Two qubits with YY coupling, and two modes with transverse coupling

With Pauli matrices X, Y, Z and untruncated oscillators a and b, in units of a's quantum,
H = 0.25(Z₁ + Z₂) + 0.25Y₁Y₂ + a†a + 1.5b†b + 0.5X₁(a + a†) + 0.5X₂(b + b†).
Bound the ground energy E from below, by sums of squares and by constraints on the ground state's moments.

Bounds are rounded outwards (lower ones down, upper ones up). Gaps and percentages come from the printed numbers, unless stated otherwise.

H is real and commutes with Z₁Z₂(−1)^(a†a + b†b). A Ritz state with up to 8 quanta gives E ≤ −0.84329378, which is S ≈ 0.284 below the uncoupled level at −0.559. Dropping the squares A†A with A = 0.5X₁ + a and 1.5A†A with A = (1/3)X₂ + b leaves −5/12 + 0.25(Z₁ + Z₂) + 0.25Y₁Y₂, so E ≥ −0.9757, a gap of 0.47 S.

Any other squares A†A may be dropped too, if what remains acts on the qubits alone. Letting A combine a, a†, b, b† and qubit operators of the same symmetry gives −0.8592, closing 88% of that gap. Further terms in A, the best pair first, with the runners-up in brackets:
Z₁a and Z₁a†: −0.8484, 96% closed (in their place, the pair with Z₁Z₂a would reach about −0.8502 and that with Y₁Y₂a −0.8553).
Z₂b and Z₂b†: −0.8447, 99% closed (in their place, the pair with Z₁Z₂b would reach about −0.8462 and that with Y₁Y₂b −0.8471).

Pruned and rounded, such a certificate is H = R + Σ Qᵢⱼvᵢ†vⱼ, with Q positive semidefinite and given by its lower triangle:
v = (X₁, iY₁, X₂, iY₂, b, Z₁a, Z₁a†, Z₂b, Z₂b†),
Q = [0.092; −0.125, 0.324; 0, −0.038, 0.103; −0.038, 0.125, −0.125, 0.273; 0, 0, 0, 0, 0.001; −0.057, 0.428, 0.019, 0.044, 0, 0.959; −0.057, 0.072, −0.019, 0.044, 0, 0, 0.041; 0.014, 0.038, −0.05, 0.439, 0, −0.018, −0.002, 1.472; −0.014, 0.038, −0.05, 0.061, 0, 0.002, 0.018, 0, 0.027].
Expanding reproduces H's terms with oscillators, for example:
X₁a: 0.428 + 0.072 = 0.5
X₂b: 0.439 + 0.061 = 0.5
a†a: 0.959 + 0.041 = 1
b†b: 0.001 + 1.472 + 0.027 = 1.5
iY₁a: 0.057 − 0.057 = 0
iY₂b: 0.05 − 0.05 = 0
Z₁X₂a: 0.019 − 0.019 = 0
iZ₁Y₂a: −0.044 + 0.044 = 0
X₁Z₂b: 0.014 − 0.014 = 0
iY₁Z₂b: −0.038 + 0.038 = 0
What remains is R = −0.86, so E ≥ −0.86. This short version closes 87% of the first gap.

Allowing every A that is linear in the oscillators is the same as minimizing ⟨H⟩ over moments of degree 2 with all ⟨A†A⟩ ≥ 0, and gives −0.8444. An eigenstate also has ⟨[H, O]⟩ = 0, which that optimum violates. Of the most violated cases, these four gain most, with shares from unrounded bounds:
[H, X₁a] = −0.5 − X₁a + 0.5iY₁a − 0.5iZ₁Y₂a has the mean 0.0061. Imposed alone, it closes 2.7% of what is left.
[H, X₁Z₂a] = −0.5Z₂ − X₁Z₂a + 0.5iY₁Z₂a − i(X₁Y₂ab + X₁Y₂b†a) has the mean −0.0056. Imposed alone, it closes 2.0% of what is left.
[H, X₁X₂a²] = −X₂a − 2X₁X₂a² + 0.5i(X₁Y₂a² + Y₁X₂a²) has the mean 0.0083. Imposed alone, it closes 1.1% of what is left.
[H, iY₁a] = −0.5Z₁ + 0.5X₁a − iY₁a − Z₁a² − Z₁a†a has the mean 0.0061. Imposed alone, it closes under 1% of what is left.
A ground state has ⟨O†[H, O]⟩ ≥ 0 as well, since O cannot lower its energy. The cases that limit the fourth moments are
O = a²: ⟨X₁a†²a + 2a†²a²⟩ ≤ 0.
O = ab: ⟨0.5(X₂a†b†a + X₁a†b†b) + 2.5a†b†ab⟩ ≤ 0.
O = b²: ⟨X₂b†²b + 3b†²b²⟩ ≤ 0.

In the table O runs over the products whose commutator fits the degree, and ⟨Oᵢ†[H, Oⱼ]⟩ is a positive matrix.
constraints | moments | lower bound | gap/S | time
degree 2: squares | 65 | −0.8444 | 0.0039 | 20 ms
and [H, O] | 65 | −0.84378 | 0.0017 | 20 ms
and O†[H, O] | 65 | −0.84364 | 0.0012 | 60 ms
degree 4: squares alone | 291 | −0.8444 | 0.0039 | 0.3 s
and O†[H, O] for O = a², ab, b² | 291 | −0.8432974 | 1.3e-5 | 0.3 s
and [H, O] | 291 | −0.8432952 | 5.0e-6 | 0.3 s
and O†[H, O] | 291 | −0.84329379* | 3.5e-8 | 1 s
*Proved, but the solver was too inaccurate to tell whether these constraints give more.
Squares of degree 4 alone gain nothing, as their quartic terms cannot cancel. The solver's residuals are bounded with the ground state's ‖aᵏψ‖ ≤ 0.5ᵏ and ‖bᵏψ‖ ≤ (1/3)ᵏ, which follow from taking those powers for O. Maximizing ⟨H⟩ under the last row's constraints gives E ≤ −0.8432937 with no trial state.

With ⟨H⟩ held below the Ritz bound, the sixth row encloses these moments of the equal mixture of ground states:
moment | first row's optimum (uncertified) | proved
⟨Z₁⟩ | −0.734 | [−0.7353, −0.7352]
⟨Z₂⟩ | −0.822 | [−0.8223, −0.8222]
⟨Y₁Y₂⟩ | −0.310 | [−0.3096, −0.3095]
⟨X₁a⟩ | −0.355 | [−0.3496, −0.3495]
⟨X₂b⟩ | −0.250 | [−0.2489, −0.2488]
⟨a²⟩ | 0.177 | [0.1747, 0.1748]
⟨a†a⟩ | 0.131 | [0.1271, 0.1272]
⟨b†b⟩ | 0.064 | [0.0630, 0.0631]